Charge transfer with three strictly correlated electrons on 9 sites of a triangular lattice

A finite lattice model has three electrons, at most one per site. Along two unit vectors at 60°, the sites are A (2,0), B (1,1), C (2,1), D (3,1), E (0,2), F (1,2), G (2,2), H (0,3), J (1,3):

    A
   B C D
  E F G
   H J

The Coulomb pair energy 120/r is rounded to w = 120, 69, 60, 45 at squared distances r² = 1, 3, 4, 7. For 0 ≤ x ≤ 0.6 the mean occupations are ρ = A x, B 0.6 − x, C 0.4, D 0.2, E 0.3, F 0.7 − x, G 0.4, H 0.3, J 0.1 + x. A plan is a mixture of configurations (lists of occupied sites) with these means, and V(x) is the least mean repulsion of any plan.

The pair energies are
    B   C   D   E   F   G   H   J
A 120 120  69  60  69  60  45  45
B     120  60 120 120  69  69  60
C         120  69 120 120  60  69
D              45  69 120  45  60
E                 120  60 120  69
F                     120 120 120
G                          69 120
H                             120

Lower bounds. For a potential u on the sites, let c be the least of repulsion minus summed u over the 84 configurations. Averaging over a plan gives V(x) ≥ c + Σ u_i ρ_i(x), a line of slope u_A + u_J − u_B − u_F. Each u below is optimal at the stated x, and a configuration that attains c is in brackets.
1. At x = 0, u = (9, 69, 102, 0, 27, 120, 60, 18, 18) has c = 249 − 189 = 60 (AFG) and Σuρ = 205.5 − 162x, so V ≥ 265.5 − 162x.
2. At x = 0.6, u = (27, 33, 102, 42, 0, 102, 93, 27, 78) has c = 234 − 207 = 27 (ACJ) and Σuρ = 193.5 − 30x, so V ≥ 220.5 − 30x.
3. Lines 1 and 2 cross at x ≈ 0.34, where u = (9, 42, 84, 15, 0, 102, 57, 27, 42) has c = 207 − 126 = 81 (ADF) and Σuρ = 168.3 − 93x, so V ≥ 249.3 − 93x.
4. Lines 1 and 3 cross at x ≈ 0.23, where u = (0, 42, 84, 9, 0, 102, 51, 18, 27) has c = 207 − 111 = 96 (ADF) and Σuρ = 160.5 − 117x, so V ≥ 256.5 − 117x.
5. Lines 2 and 3 cross at x ≈ 0.46, where u = (27, 33, 102, 42, 0, 102, 84, 27, 69) has c = 234 − 198 = 36 (ACJ) and Σuρ = 189 − 39x, so V ≥ 225 − 39x.

Upper bounds. At both ends, and wherever the highest line changes, a plan attains it:
x = 0: 0.2 BDF + 0.2 BFG + 0.2 BGH + 0.2 CEF + 0.1 CEJ + 0.1 CFH costs 0.2·249 + 0.2·309 + 0.2·207 + 0.2·309 + 0.1·207 + 0.1·300 = 265.5.
Lines 1 and 4, x = 9/45 = 0.2: 0.3 CEJ + 0.2 AFG + 0.2 BDF + 0.2 BGH + 0.1 CFH costs 0.3·207 + 0.2·249 + 0.2·249 + 0.2·207 + 0.1·300 = 233.1.
Lines 4 and 3, x = 7.2/24 = 0.3: 0.3 BGH + 0.3 CEJ + 0.2 ADF + 0.1 AFG + 0.1 CFJ costs 0.3·207 + 0.3·207 + 0.2·207 + 0.1·249 + 0.1·309 = 221.4.
Lines 3 and 5, x = 24.3/54 = 0.45: 0.3 CEJ + 0.2 AGH + 0.15 BDJ + 0.1 AFG + 0.1 AFJ + 0.1 CGH + 0.05 ADF costs 0.3·207 + 0.2·174 + 0.15·180 + 0.1·249 + 0.1·234 + 0.1·249 + 0.05·207 = 207.45.
Lines 5 and 2, x = 4.5/9 = 0.5: 0.3 CEJ + 0.2 AGH + 0.1 ADJ + 0.1 AFG + 0.1 AFJ + 0.1 BDJ + 0.1 CGH costs 0.3·207 + 0.2·174 + 0.1·174 + 0.1·249 + 0.1·234 + 0.1·180 + 0.1·249 = 205.5.
x = 0.6: 0.3 CEJ + 0.2 ADJ + 0.2 AGH + 0.1 AFJ + 0.1 AGJ + 0.1 CGH costs 0.3·207 + 0.2·174 + 0.2·174 + 0.1·234 + 0.1·225 + 0.1·249 = 202.5.
Mixing neighbouring plans attains it in between, so V is exact throughout. Its greatest sag below its end-to-end chord is 12.6, and relative to that the largest gap was 58% with 2 lines, 12% with 3 and 3.1% with 4.

At a kink two potentials are optimal, so their difference stops a combination of counts n from fluctuating:
x | slope | in every optimal plan
0.2 | −162 → −117 | 4n(DJ) + 3n(H) + 2n(AG) + n(CF) = 5, and also n(ADHJ) = 1
0.3 | −117 → −93 | 5n(J) + 3n(AH) + 2n(DG) = 5, and also n(AHJ) = 1
0.45 | −93 → −39 | 3n(DGJ) + 2n(AC) − n(B) = 5, and also n(BEFH) = 1
0.5 | −39 → −30 | n(GJ) = 1
For any bias b between −93 and −39, V(x) − bx is least at x = 0.45.